Bounds on ground-state correlations in the spinless t–V model on a chain with four-rings and five sites per cell at n = 1/2

Spinless fermions move on an infinite one-dimensional lattice with sites A, B, C, D and E in each cell. Each cell's bonds, with the far end's cell offset in brackets, are of four types:
  α: A–B, A–C(1)
  β: B–D, C–D
  γ: B–E, C–E
  δ: B–E(1), E–C(1)
Coordination numbers are 2 for A and D, and 4 for B, C and E.

  H = Σ_bonds [−t T_ij + V q_i q_j],

with T_ij = c†_i c_j + h.c. and q_i = n_i − ½. Here t = 1 and V = 2. There are n = 1/2 fermions per site, or 5/2 per cell, and e is the ground-state energy per site. What can be proved about ⟨q(B0) q(E1)⟩ and ⟨T(B0,D0)⟩ and about other local means, in any ground state averaged over the translations and point symmetries of H? Sites are named by position, so B1 is site B of cell 1.

Bounds and proved ranges are rounded outwards (lower ends down, upper ends up), and a tiny safety margin can shift even round values. Percentages and ratios come from the printed numbers.

Averaging also over the particle–hole symmetry changes none of the means bounded here. The state's expectation values (moments) have the given density, and obey four more kinds of constraint. Minimizing and maximizing a mean over all symmetric moments that do so is a semidefinite program, whose dual certifies the range.

Positivity: ⟨O†O⟩ ≥ 0 for every O on one bond, and for all linear combinations of the following. Operators are taken from windows: those of radius 0 to 5, counted in bonds, around the site D0 hold 1, 3, 8, 14, 22 and 26 sites. The largest supplies c_i. That of radius 3 supplies n_i; c†_i c_j; c_i c_j; q_i c_j. Here a pair i, j is a bond. Adjoints are included. Positivity is also imposed for all O on the sites A0 B0 C0 D0 E0 C1. These involve 562 moments and give e ≥ −1.1043.

Energy: a ground state lies below every trial state. Uncorrelated sites, filled at random, have energy 0. A Hartree–Fock state in a doubled cell (densities that differ by up to 0.40 on equivalent sites) gives e ≤ −0.9238. Matrix-product states of bond dimension 16 and 40 give e ≤ −0.9297 and −0.9400. Large domains of trial states with densities 2/5 and 3/5 give e ≤ −1.0793. So the moments' energy is held below −1.0793.

Stationarity: ⟨[H, O]⟩ = 0 for every number-conserving O. A search among O of low degree gave 13 independent equations with no new moments, raising the bound to −1.1028.

Stability: the state is a ground state of H − μN for some chemical potential μ, so ⟨O†[H − μN, O]⟩ ≥ 0. This is imposed for linear combinations of one-site operators from the window of radius 3. Particle–hole symmetry allows μ = 0, so they may add or remove particles. For Hermitian O it is the sum rule ⟨[O, [H, O]]⟩ ≥ 0:
  O = q(B0) gives ⟨T(A0,B0)⟩ + ⟨T(B0,D0)⟩ + ⟨T(B0,E0)⟩ + ⟨T(B0,E1)⟩ ≥ 0.

The table has the proved ranges as constraints are added, and then as some are weakened again.
constraints | ⟨q(B0) q(E1)⟩ | ⟨T(B0,D0)⟩ | seconds
single bonds and energy | −0.250 to 0.250 | −1.000 to 1.000 | <0.1
positivity and energy | −0.218 to −0.136 | 0.219 to 0.539 | 1
+ stationarity | −0.212 to −0.141 | 0.263 to 0.523 | 1
+ stability | −0.212 to −0.141 | 0.263 to 0.523 | 1
all four, with the mean-field ceiling −0.9238 | −0.239 to 0.003 | −0.001 to 0.622 | 1
no energy ceiling | −0.249 to 0.104 | −0.001 to 0.637 | 1
no energy ceiling and no stability | −0.250 to 0.250 | −0.631 to 0.644 | 0.9
For ⟨q(B0) q(E1)⟩, stationarity narrows the range by 13%. With no ceiling it is 5.0 times as wide, and there stability cuts 29% of the range. For ⟨T(B0,D0)⟩, stationarity narrows the range by 19%. With no ceiling it is 2.5 times as wide, and there stability cuts 50% of the range.

With all constraints, the proved ranges are these, beside uncertified values.
mean | bonds apart | proved range | best trial state | mean field
⟨T(B0,D0)⟩ | 1 | 0.263 to 0.523 | 0.380 | 0.442
⟨T(B0,E1)⟩ | 1 | 0.127 to 0.429 | 0.253 | 0.297
⟨T(A0,B0)⟩ | 1 | 0.233 to 0.457 | 0.352 | 0.370
⟨T(B0,E0)⟩ | 1 | 0.121 to 0.308 | 0.220 | 0.226
⟨q(B0) q(E1)⟩ | 1 | −0.212 to −0.141 | −0.181 | −0.157
⟨q(A0) q(B0)⟩ | 1 | −0.208 to −0.144 | −0.194 | −0.067
⟨q(B0) q(D0)⟩ | 1 | −0.210 to −0.153 | −0.195 | −0.116
⟨q(B0) q(E0)⟩ | 1 | −0.206 to −0.123 | −0.177 | −0.147
⟨q(E0) q(E1)⟩ | 2 | 0.091 to 0.223 | 0.183 | 0.158
⟨q(A0) q(D0)⟩ | 2 | 0.093 to 0.200 | 0.175 | −0.017
⟨q(B0) q(C1)⟩ | 2 | 0.075 to 0.180 | 0.145 | 0.109
⟨q(B0) q(B1)⟩ | 2 | 0.054 to 0.186 | 0.146 | 0.113
⟨q(B0) q(C2)⟩ | 2 | 0.016 to 0.195 | 0.146 | 0.112
⟨q(D0) q(E1)⟩ | 2 | 0.092 to 0.212 | 0.177 | 0.075
⟨q(B0) q(C0)⟩ | 2 | 0.074 to 0.176 | 0.146 | 0.109
⟨q(A0) q(E0)⟩ | 2 | 0.109 to 0.208 | 0.180 | 0.032

The ranges exclude the mean-field value of ⟨q(A0) q(B0)⟩, ⟨q(B0) q(D0)⟩, ⟨q(A0) q(D0)⟩, ⟨q(D0) q(E1)⟩ and ⟨q(A0) q(E0)⟩. The energy itself is known to 2.2% of the 1.0793 gained over the uncorrelated sites: −1.1028 ≤ e ≤ −1.0793.